Three lower bounds compared for a linear-plus-cubic potential in three dimensions

(a) A particle in three dimensions has H = −∇² + V with V = 4r³ − r/2 (ħ²/2m = 1). E₀ is its lowest energy. Bound E₀ by a solvable potential, by a factorization and by Temple's inequality.
(b) As in (a), with V = 4r³ − 4r.

Bounds are rounded outwards (lower ones down, upper ones up), and energy variances are rounded up. Gaps, percentages and ratios of misses come from the rounded numbers as printed.

(a) The ground state has no node, so work among radial states. Here ∇²ψ = ψ″ + 2ψ′/r, with weight r².

The harmonic potential V₀ = 81r²/16 has levels eₙ = (9/4)(4n + 3). Since
  V − V₀ + 41/25 = 4r³ − 81r²/16 − r/2 + 41/25 = (r − 9/10)²(4r + 8/5) + (43/80)(r − 4/5)² ≥ 0
min–max gives E₀ ≥ 27/4 − 41/25 = 511/100.

For real W(r), integrating ‖ψ′ + Wψ‖² by parts gives H = A†A + U, with A = d/dr + W and U = V + div W − W², where div W = W′ + 2W/r (it is enough to treat ψ that vanish near r = 0). As A†A ≥ 0, E₀ ≥ inf U, and a number lies under U if the difference can be written with no negative term. With W = kr + b + a/r, U = 4r³ − k²r² − (2bk + 1/2)r − 2ak − b² + 3k + (2b − 2ab)/r + (a − a²)/r², and inf U is largest near a = 0.112, b = −0.488 and k = 2.65. For W = 21r/8 − 1/2 + 1/(8r),
  div W = 63/8 − 1/r + 1/(8r²) and W² = 441r²/64 − 21r/8 + 29/32 − 1/(8r) + 1/(64r²)
  U = 4r³ − 441r²/64 + 17r/8 + 223/32 − 7/(8r) + 7/(64r²)
  r²(U − 9577/1792) = 4r⁵ − 441r⁴/64 + 17r³/8 + 2911r²/1792 − 7r/8 + 7/64 = (r − 7/8)²[(r − 1/4)²(4r + 83/41) + (2523/56252)(r − 35/58)²] + 881r⁴/21952 ≥ 0
so E₀ ≥ 9577/1792 > 5.34.

Let E₁ be the next level in this sector. The harmonic potential V₀ = 25r²/4 has levels eₙ = (5/2)(4n + 3). Since
  V − V₀ + 23/8 = 4r³ − 25r²/4 − r/2 + 23/8 = (r − 9/8)²(4r + 7/4) + (r − 13/16)² ≥ 0
min–max gives E₁ ≥ 35/2 − 23/8 = 117/8. If E₁ ≥ ρ, then (H − E₀)(H − ρ) ≥ 0, so a state of mean energy η < ρ and variance σ² gives Temple's bounds η − σ²/(ρ − η) ≤ E₀ ≤ η.

For ψ = (1 + 3r)φ with φ = e^(−3r), (H − 6)ψ = (12r⁴ + 4r³ − 3r²/2 − 91r/2 + 21)φ. Averaging over the normalized φ², ⟨rⁿ⁺¹⟩/⟨rⁿ⟩ = (n + 3)/6, so ⟨r⟩ = 1/2, ⟨r²⟩ = 1/3, ⟨r³⟩ = 5/18, ⟨r⁴⟩ = 5/18, ⟨r⁵⟩ = 35/108, ⟨r⁶⟩ = 35/81, ⟨r⁷⟩ = 35/54 and ⟨r⁸⟩ = 175/162. Then
  ‖ψ‖² = ⟨9r² + 6r + 1⟩ = 3 + 3 + 1 = 7
  (ψ, (H − 6)ψ) = ⟨36r⁵ + 24r⁴ − r³/2 − 138r² + 35r/2 + 21⟩ = 35/3 + 20/3 − 5/36 − 46 + 35/4 + 21 = 35/18
  ‖(H − 6)ψ‖² = ⟨144r⁸ + 96r⁷ − 20r⁶ − 1104r⁵ + 569r⁴/4 + 609r³/2 + 8029r²/4 − 1911r + 441⟩ = 1400/9 + 560/9 − 700/81 − 3220/9 + 2845/72 + 1015/12 + 8029/12 − 1911/2 + 441 = 84265/648
so η = 6 + (35/18)/7 = 113/18 and σ² = (84265/648)/7 − (5/18)² < 18.5. Thus E₀ ≥ 113/18 − 18.5/(117/8 − 113/18) = 43937/10818 > 4.06.

So 5.34 ≤ E₀ ≤ 6.28, a gap of 16% of the zero-point energy (5.71). Numerically (uncertified) E₀ ≈ 5.639. On the same scale the lower bounds 5.11, 5.34 and 4.06 miss it by 9.3%, 5.2% and 28%, and the upper by 11%. Here the factorization comes 0.529/0.299 ≈ 1.8 times closer than the solvable potential.

(b) The harmonic potential V₀ = 4r² has levels eₙ = 2(4n + 3). Since
  V − V₀ + 4 = 4r³ − 4r² − 4r + 4 = (r − 1)²(4r + 4) ≥ 0
min–max gives E₀ ≥ 6 − 4 = 2.

With W = kr + b + a/r, U = 4r³ − k²r² − (2bk + 4)r − 2ak − b² + 3k + (2b − 2ab)/r + (a − a²)/r², and inf U is largest near a = 0.227, b = −0.964 and k = 2.66. For W = 27r/10 − 1 + 1/(4r),
  div W = 81/10 − 2/r + 1/(4r²) and W² = 729r²/100 − 27r/5 + 47/20 − 1/(2r) + 1/(16r²)
  U = 4r³ − 729r²/100 + 7r/5 + 23/4 − 3/(2r) + 3/(16r²)
  r²(U − 63/25) = 4r⁵ − 729r⁴/100 + 7r³/5 + 323r²/100 − 3r/2 + 3/16 = (r − 1/4)²[(r − 1)²(4r + 133/50) + (1/20)(r − 7/4)²] + 299/25600 ≥ 0
so E₀ ≥ 63/25 = 2.52.

The harmonic potential V₀ = 25r²/4 has levels eₙ = (5/2)(4n + 3). Since
  V − V₀ + 7 = 4r³ − 25r²/4 − 4r + 7 = (r − 4/3)²(4r + 17/12) + 3(r − 11/9)² ≥ 0
min–max gives E₁ ≥ 35/2 − 7 = 21/2.

For ψ = (1 + 4r)φ with φ = e^(−3r), (H − 4)ψ = (16r⁴ + 4r³ − 16r² − 56r + 35 − 2/r)φ. Averaging over the normalized φ², ⟨rⁿ⁺¹⟩/⟨rⁿ⟩ = (n + 3)/6, so ⟨1/r²⟩ = 18, ⟨1/r⟩ = 3, ⟨r⟩ = 1/2, ⟨r²⟩ = 1/3, ⟨r³⟩ = 5/18, ⟨r⁴⟩ = 5/18, ⟨r⁵⟩ = 35/108, ⟨r⁶⟩ = 35/81, ⟨r⁷⟩ = 35/54 and ⟨r⁸⟩ = 175/162. Then
  ‖ψ‖² = ⟨16r² + 8r + 1⟩ = 16/3 + 4 + 1 = 31/3
  (ψ, (H − 4)ψ) = ⟨64r⁵ + 32r⁴ − 60r³ − 240r² + 84r + 27 − 2/r⟩ = 560/27 + 80/9 − 50/3 − 80 + 42 + 27 − 6 = −109/27
  ‖(H − 4)ψ‖² = ⟨256r⁸ + 128r⁷ − 496r⁶ − 1920r⁵ + 928r⁴ + 2008r³ + 2000r² − 3856r + 1449 − 140/r + 4/r²⟩ = 22400/81 + 2240/27 − 17360/81 − 5600/9 + 2320/9 + 5020/9 + 2000/3 − 1928 + 1449 − 420 + 72 = 4811/27
so η = 4 + (−109/27)/(31/3) = 1007/279 and σ² = (4811/27)/(31/3) − (109/279)² < 17.1. Thus E₀ ≥ 1007/279 − 17.1/(21/2 − 1007/279) > 1.12.

So 2.52 ≤ E₀ ≤ 3.61, a gap of 24% of the zero-point energy (4.47). Numerically (uncertified) E₀ ≈ 2.931. On the same scale the lower bounds 2.00, 2.52 and 1.12 miss it by 21%, 9.2% and 41%, and the upper by 15%. Here the factorization comes 0.931/0.411 ≈ 2.3 times closer than the solvable potential.